¹²⁵Sm in the d5/2–g7/2 shell model with a contact force, spin 5/2

¹²⁵Sm is modelled as twelve protons and 13 neutrons outside an inert ¹⁰⁰Sn core, in the finite basis of the orbits 1d5/2 and 0g7/2 at ε = 0 and 0.2 MeV. They interact only through the contact force −C b³ δ(r₁ − r₂), for oscillator orbitals of length b, with C = 70 MeV for pairs of isospin 0 and 50 MeV for isospin 1. Bound E, the lowest of the 22 levels with spin I = 5/2.

Bounds are rounded outwards (lower ones down, upper ones up). Gaps come from the printed numbers.

Diagonal elements of the interaction V, in MeV:
d5/2–d5/2, J = 0…5: −1.75, −1.33, −0.40, −0.75, −0.17, −1.17
d5/2–g7/2, J = 1…6: −1.88, −0.68, −0.45, −0.47, −0.20, −0.60 (T = 0) and 0, −0.06, 0, −0.14, 0, −0.37 (T = 1)
g7/2–g7/2, J = 0…7: −1.91, −1.40, −0.46, −0.66, −0.22, −0.63, −0.11, −1.09
Between J = 0 pairs in d5/2, g7/2, V ≈ [−1.75, −0.91; −0.91, −1.91].

Average over all determinants of protons (d5/2)⁶ (g7/2)⁶, neutrons (d5/2)⁶ (g7/2)⁷. Pair counts times means of the unrounded V, isospin 0 then 1, are 21·(−1.0490) + 45·(−0.3497) for d5/2–d5/2, 39·(−0.5497) + 117·(−0.1309) for d5/2–g7/2 and 23.625·(−0.8932) + 54.375·(−0.2734) for g7/2–g7/2. With Σε = 2.6, this centroid, taken without regard to spin, is −107.89.

H is the sum over 300 pairs of V + (ε₁ + ε₂)/24, whose lowest eigenvalues, with their (J, T), are at least −2.733 (0, 1), −2.428 (1, 0), −1.551 (1, 0), −1.183 (5, 0) and −1.077 (7, 0). So E ≥ 300·(−2.733) ≥ −819.90. By Sasaki's bound one pair state holds at most (25 − 1)/2 = 12 pairs, so filling the multiplets gives E ≥ 36·(−2.733) + 36·(−2.428) + 36·(−1.551) + 132·(−1.183) + 60·(−1.077) ≥ −462.41.

Minimizing ⟨H⟩ over two-body density matrices that obey necessary conditions gives a lower bound. Coupled to good angular momentum, the matrix has 43 entries, with ⟨I²⟩ = 35/4 (which fixes the spin only on average) and ⟨T²⟩ ≥ 3/4. D, Q and G require ⟨O†O⟩ ≥ 0 for O = aa, a†a† and a†a, and T1 and T2 require ⟨O†O + OO†⟩ ≥ 0 for a†a†a† and a†a†a, in blocks labelled by the rank and isospin of O. Where a row's optimum clearly violates a block not yet imposed, one is named.
conditions | blocks, largest size | E ≥ | gap | violated eigenvalue | time
D | 14, 3 | −524.24 | 19539% | G(1, 0): −17 | 30 ms
DQ | 28, 3 | −112.66 | 125% | G(1, 0): −0.063 | 50 ms
DG | 30, 4 | −114.45 | 209% | Q(2, 0): −0.14 | 70 ms
DQG | 44, 4 | −111.88 | 88% | T2(3/2, 1/2): −0.021 | 90 ms
+T1 | 63, 17 | −111.88 | 88% | T2(3/2, 1/2): −0.021 | 0.2 s
+T2 | 84, 49 | −111.65 | 77% | – | 1 s
From above, diagonalization (113 states, 0.2 s) gives −110.01. So −111.65 ≤ E ≤ −110.01 MeV, with the lower bound from the +T2 row, whose own certificate isn't printed. Gaps to that upper bound are shares of 2.12 MeV, the trial state's gain below the centroid.

In the trial state, the DQG certificate's squares make up its gap of 1.87 MeV (G 71%, Q 29%). Of its 16 G blocks, these matter most. Listed, from unrounded values, are the lowest eigenvalue at the DQ optimum, the MeV lost if the block is dropped, its squares' value in the trial state, and the main transitions in its leading square.
block | eigenvalue | loss | value | transitions
(6, 0) | −0.05 | 0.073 | 0.36 | 69% g7/2→d5/2, 31% d5/2→g7/2
(5, 0) | −0.06 | 0.060 | 0.69 | 46% g7/2→d5/2, 33% g7/2→g7/2, 18% d5/2→g7/2
(3, 0) | −0.06 | 0.029 | 0.23 | 71% d5/2→d5/2, 29% g7/2→g7/2

The orbits' occupations (uncertified), and the number of pairs in the fullest J = 0 isotriplet:
optimum | d5/2 | g7/2 | pairs
DQ | 11.24 | 13.76 | 4.45
DQG | 11.30 | 13.70 | 3.75
+T1 | 11.30 | 13.70 | 3.75
+T2 | 11.32 | 13.68 | 3.63
diagonalization | 10.58 | 14.42 | 3.05

The lowest level of each of these spins, with the same H, has these two lower bounds and upper bound:
I | DQG | +T2 | E ≤
1/2 | −111.88 | −111.62 | −107.85
3/2 | −111.90 | −111.66 | −108.25
5/2 | −111.88 | −111.65 | −110.01
7/2 | −111.83 | −111.53 | −110.61
9/2 | −111.74 | −111.31 | −108.96
11/2 | −111.47 | −110.99 | −108.38
13/2 | −110.94 | −110.57 | −108.12
These figures can't order I = 1/2, 3/2, 5/2, 9/2 or 11/2 against I = 7/2. Above the I = 7/2 level, I = 13/2 lies at 0.04 to 3.41 MeV.